Frustrating spins 1/2 on a polyhedron of 12 triangles and 3 quadrilaterals

All 11 sites have spin s = 1/2. H = Σ J Sᵢ·Sⱼ over 24 bonds:
J = 2 on 1–4, 3–4, 4–5, 7–8, 8–9, 8–10
J = 1 on 2–4, 2–7, 2–9, 4–6, 4–11, 6–7, 6–10, 9–11, 10–11
J = x on 1–2, 1–6, 2–3, 3–11, 5–6, 5–11, 7–9, 7–10, 9–10
As x rises from 0, bound the first point x* at which the ground state's total spin changes.

Bounds are rounded outwards (lower ones down, upper ones up), and the intercepts and slopes of the states' lines are rounded up. Percentages come from the printed bounds.

Write H = A + xB. For x ≤ 0, Lieb–Mattis applies to the sublattices {1,2,3,5,6,8,11} and {4,7,9,10}, of spins 7×1/2 = 7/2 and 4×1/2 = 2, so S = 3/2. Let E be the lowest energy with S = 3/2, and F that of the other 5 sectors. Certified diagonalization (<0.1 s) gives, at x = 0:
S | multiplets | energy ≥ | slope ⟨B⟩ ≤
1/2 | 132 | −7.074 | −0.313
3/2 | 165 | −7.763 | 1.807
5/2 | 110 | −6.514 | 1.951
7/2 | 44 | −4.539 | 2.205
9/2 | 10 | −0.151 | 2.234
The one sector left out has energy ≥ 5.249.

Split B into solvable pieces, with S(…) summing spins:
  S₂·S(1,3) ≥ −(1/2)×(1 + 1) = −1; likewise S₆·S(1,5) and S₁₁·S(3,5)
  0.5 S(7,9,10)² ≥ 0.5×(1/2)×(3/2) = 0.375
Subtract the squares' s(s+1) terms, 1.5×0.75 = 1.125. So B ≥ −3×1 + 0.375 − 1.125 = −3.75. By Weyl, F ≥ −7.074 − 3.75x while E's state at x = 0 gives E ≤ −7.762 + 1.807x, so x* ≥ 0.688/5.557 ≥ 0.123.

E and F are concave, so they lie above their chords and below their states' lines ⟨A⟩ + x⟨B⟩. The spin holds while one of E's lines is under F's chords, and has changed once one of F's lines is under E's chords. A coarse scan first finds the spin changed at x = 0.5, so start there.
x = 0.5: E ≥ −7.008 with line −7.545 + 1.077x, and F ≥ −7.357 (S = 1/2) with line −6.938 − 0.836x.
  −7.762 + 1.807x minus F's chord is −0.688 at 0 and 0.4985 at 0.5, so x* ≥ 0.5×0.688/1.1865 ≥ 0.289.
  −6.938 − 0.836x minus E's chord is 0.825 at 0 and −0.348 at 0.5, so x* ≤ 0.5×0.825/1.173 ≤ 0.352.
x = 0.32: E ≥ −7.236 with line −7.696 + 1.439x, and F ≥ −7.225 (S = 1/2) with line −7.019 − 0.638x.
  [0, 0.32] is safe: at worst, at 0.32, −7.235 < −7.225.
  −7.696 + 1.439x minus F's chord is −0.01052 at 0.32 and 0.3805 at 0.5, so x* ≥ 0.32 + 0.18×0.01052/0.39102 ≥ 0.3248.
  −7.019 − 0.638x minus E's chord is 0.01284 at 0.32 and −0.33 at 0.5, so x* ≤ 0.32 + 0.18×0.01284/0.34284 ≤ 0.3268.
x = 0.328: E ≥ −7.2243 with line −7.6918 + 1.4256x, and F ≥ −7.2292 (S = 1/2) with line −7.0169 − 0.6469x.
  −7.6918 + 1.4256x minus F's chord is −0.010608 at 0.32 and 0.0049968 at 0.328, so x* ≥ 0.32 + 0.008×0.010608/0.0156048 ≥ 0.3254.
  −7.0169 − 0.6469x minus E's chord is 0.012092 at 0.32 and −0.0047832 at 0.328, so x* ≤ 0.32 + 0.008×0.012092/0.0168752 ≤ 0.3258.

So 0.3254 ≤ x* ≤ 0.3258. The width is 0.12% of the lower end, and Weyl's bound reached 38% of that end. To first order in x, S = 1/2 would cross at (−7.074 + 7.763)/(1.807 + 0.313) ≈ 0.325. Classical spins start to cant near 0.333. Further diagonalization finds a ground state with S = 1/2 at x = 0.327, 0.5, 1, 1.5, 2, 3, 5 and 10.